The minimal polynomial of seven Pauli strings on two qubits

Each site has a spin ½ with Pauli matrices X, Y, Z, and a string is a product of these. Without writing a matrix, find the lowest eigenvalue E₀ of
  (a) H = −Z₁ − X₂ − X₁X₂ + Z₁X₂ + Y₁X₂ + Y₁Z₂ − X₁Y₂
  (b) H = Z₁ − 2X₂ − X₁X₂ − 2Z₁X₂ − Y₁X₂ − Y₁Z₂ − 2X₁Y₂
  (c) H = Z₁ + X₂ − 3X₁X₂ + 3Z₁X₂ − 3Y₁X₂ − 3Y₁Z₂ − 2X₁Y₂

Bounds are rounded outwards (lower ones down, upper ones up). Percentages come from the rounded numbers as printed, and are rounded up.

(a) In H², only commuting pairs leave cross terms:
  2(−Z₁)(−X₂) = 2Z₁X₂
  2(−Z₁)(Z₁X₂) = −2X₂
  2(−X₂)(−X₁X₂) = 2X₁
  2(−X₂)(Z₁X₂) = −2Z₁
  2(−X₂)(Y₁X₂) = −2Y₁
  2(−X₁X₂)(Y₁Z₂) = −2Z₁Y₂
  2(Z₁X₂)(Y₁Z₂) = −2X₁Y₂
  2(Z₁X₂)(−X₁Y₂) = 2Y₁Z₂
  2(Y₁X₂)(−X₁Y₂) = −2Z₁Z₂
  2(Y₁Z₂)(−X₁Y₂) = 2Z₁X₂
Multiplying on,
  H² = 7 + 4Z₁X₂ − 2X₂ + 2X₁ − 2Z₁ − 2Y₁ − 2Z₁Y₂ − 2X₁Y₂ + 2Y₁Z₂ − 2Z₁Z₂
  H³ = 12 − 13Z₁ − 17X₂ − 11X₁X₂ + 15Z₁X₂ + 11Y₁X₂ + 15Y₁Z₂ − 15X₁Y₂ − 2Y₁ + 2X₁ − 2Y₁Y₂ + 2X₁Z₂ − 2Z₁Z₂ − 2Z₁Y₂
  H⁴ = 97 + 72Z₁X₂ + 16Y₁X₂ − 44X₂ − 16X₁X₂ + 28X₁ − 44Z₁ − 28Y₁ − 28Z₁Y₂ − 44X₁Y₂ + 44Y₁Z₂ − 28Z₁Z₂

Try H⁴ = a + bH + cH² + dH³. Four of the coefficients require
  Y₁Y₂: −2d = 0
  X₁X₂: −b − 11d = −16
  X₁: 2c + 2d = 28
  constant: a + 7c + 12d = 97
The only solution is a = −1, b = 16, c = 14, d = 0, and it fits every string. No lower degree works, so the eigenvalues are exactly the roots of x⁴ − 14x² − 16x + 1. At x = −2.89 − u, it is u⁴ + 11.56u³ + 36.1126u² + 31.63…u + 0.0681…, which has no zero for u ≥ 0, and at x = −2.88 it has the other sign, about −0.24. So the lowest root lies between −2.89 and −2.88.

For comparison, take the state (unnormalized, with Z = 1 on ↑):
  (4 + 2i)|↑↑⟩ + 7|↑↓⟩ + (4 − 5i)|↓↑⟩ + 3|↓↓⟩ on sites 1 and 2, with ⟨Z₁⟩ = 19/119, ⟨X₂⟩ = ⟨X₁X₂⟩ = 80/119, ⟨X₁Y₂⟩ = 58/119, ⟨Y₁X₂⟩ = −82/119, ⟨Y₁Z₂⟩ = −8/17, ⟨Z₁X₂⟩ = 32/119
This gives ⟨H⟩ = −19/119 − 80/119 − 80/119 + 32/119 − 82/119 − 8/17 − 58/119 = −49/17 ≤ −2.8823. So −2.89 ≤ E₀ ≤ −2.8823, and that state misses at most 0.27% of E₀.

(b) The cross terms are
  2(Z₁)(−2X₂) = −4Z₁X₂
  2(Z₁)(−2Z₁X₂) = −4X₂
  2(−2X₂)(−X₁X₂) = 4X₁
  2(−2X₂)(−2Z₁X₂) = 8Z₁
  2(−2X₂)(−Y₁X₂) = 4Y₁
  2(−X₁X₂)(−Y₁Z₂) = 2Z₁Y₂
  2(−2Z₁X₂)(−Y₁Z₂) = −4X₁Y₂
  2(−2Z₁X₂)(−2X₁Y₂) = −8Y₁Z₂
  2(−Y₁X₂)(−2X₁Y₂) = 4Z₁Z₂
  2(−Y₁Z₂)(−2X₁Y₂) = −4Z₁X₂
Multiplying on,
  H² = 16 − 8Z₁X₂ − 4X₂ + 4X₁ + 8Z₁ + 4Y₁ + 2Z₁Y₂ − 4X₁Y₂ − 8Y₁Z₂ + 4Z₁Z₂
  H³ = 48 + 40Z₁ − 64X₂ − 26X₁X₂ − 72Z₁X₂ − 32Y₁X₂ − 42Y₁Z₂ − 60X₁Y₂ + 4Y₁ + 4X₁ + 4Y₁Y₂ + 2X₁Z₂ + 4Z₁Z₂ − 6Y₂ + 8Z₁Y₂
  H⁴ = 532 − 384Z₁X₂ − 64Y₁X₂ − 256X₂ − 64X₁X₂ + 128X₁ + 320Z₁ + 128Y₁ + 64Z₁Y₂ − 256X₁Y₂ − 320Y₁Z₂ + 128Z₁Z₂

Try H⁴ = a + bH + cH² + dH³. Four of the coefficients require
  Y₁Y₂: 4d = 0
  X₁X₂: −b − 26d = −64
  X₁: 4c + 4d = 128
  constant: a + 16c + 48d = 532
The only solution is a = 20, b = 64, c = 32, d = 0, which fits every string and gives x⁴ − 32x² − 64x − 20. At x = −4.25 − u, it is u⁴ + 17u³ + 76.375u² + 99.0625u + 0.253…, and at x = −4.24 it is about −0.73. So the lowest root lies between −4.25 and −4.24.

For comparison, take the state:
  5|↑↑⟩ + (3 + i)|↑↓⟩ + (1 + i)|↓↑⟩ + (2 + 4i)|↓↓⟩ on sites 1 and 2, with ⟨Z₁⟩ = 13/57, ⟨X₂⟩ = 14/19, ⟨X₁X₂⟩ = 28/57, ⟨X₁Y₂⟩ = 12/19, ⟨Y₁X₂⟩ = 44/57, ⟨Y₁Z₂⟩ = −10/57, ⟨Z₁X₂⟩ = 6/19
This gives ⟨H⟩ = 13/57 − 2·(14/19) − 28/57 − 2·(6/19) − 44/57 + 10/57 − 2·(12/19) = −241/57 ≤ −4.2280. So −4.25 ≤ E₀ ≤ −4.24, and that state misses at most 0.52% of E₀.

(c) The cross terms are
  2(Z₁)(X₂) = 2Z₁X₂
  2(Z₁)(3Z₁X₂) = 6X₂
  2(X₂)(−3X₁X₂) = −6X₁
  2(X₂)(3Z₁X₂) = 6Z₁
  2(X₂)(−3Y₁X₂) = −6Y₁
  2(−3X₁X₂)(−3Y₁Z₂) = 18Z₁Y₂
  2(3Z₁X₂)(−3Y₁Z₂) = 18X₁Y₂
  2(3Z₁X₂)(−2X₁Y₂) = 12Y₁Z₂
  2(−3Y₁X₂)(−2X₁Y₂) = 12Z₁Z₂
  2(−3Y₁Z₂)(−2X₁Y₂) = −12Z₁X₂
Multiplying on,
  H² = 42 − 10Z₁X₂ + 6X₂ − 6X₁ + 6Z₁ − 6Y₁ + 18Z₁Y₂ + 18X₁Y₂ + 12Y₁Z₂ + 12Z₁Z₂
  H³ = −90 + 50Z₁ + 86X₂ − 186X₁X₂ + 216Z₁X₂ − 156Y₁X₂ − 254Y₁Z₂ − 186X₁Y₂ − 18Y₁ − 18X₁ + 36Y₁Y₂ + 54X₁Z₂ − 54Z₁Z₂ + 30Y₂ + 30Z₂ − 36Z₁Y₂
  H⁴ = 2944 − 1200Z₁X₂ + 360Y₁X₂ + 384X₂ + 360X₁X₂ − 504X₁ + 384Z₁ − 504Y₁ + 1512Z₁Y₂ + 1752X₁Y₂ + 1368Y₁Z₂ + 1008Z₁Z₂

Try H⁴ = a + bH + cH² + dH³. Four of the coefficients require
  Y₁Y₂: 36d = 0
  X₁X₂: −3b − 186d = 360
  X₁: −6c − 18d = −504
  constant: a + 42c − 90d = 2944
The only solution is a = −584, b = −120, c = 84, d = 0, which fits every string and gives x⁴ − 84x² + 120x + 584. At x = −9.5 − u, it is u⁴ + 38u³ + 457.5u² + 1713.5u + 8.0625, and at x = −9.49 it is about −9.03. So the lowest root lies between −9.5 and −9.49.

For comparison, take the state:
  (3 − 6i)|↑↑⟩ + 5i|↑↓⟩ + (3 + 3i)|↓↑⟩ + 7|↓↓⟩ on sites 1 and 2, with ⟨Z₁⟩ = 3/137, ⟨X₂⟩ = −18/137, ⟨X₁X₂⟩ = 72/137, ⟨X₁Y₂⟩ = 114/137, ⟨Y₁X₂⟩ = 54/137, ⟨Y₁Z₂⟩ = 124/137, ⟨Z₁X₂⟩ = −102/137
This gives ⟨H⟩ = 3/137 − 18/137 − 3·(72/137) + 3·(−102/137) − 3·(54/137) − 3·(124/137) − 2·(114/137) = −1299/137 ≤ −9.4817. So −9.5 ≤ E₀ ≤ −9.49, and that state misses at most 0.20% of E₀.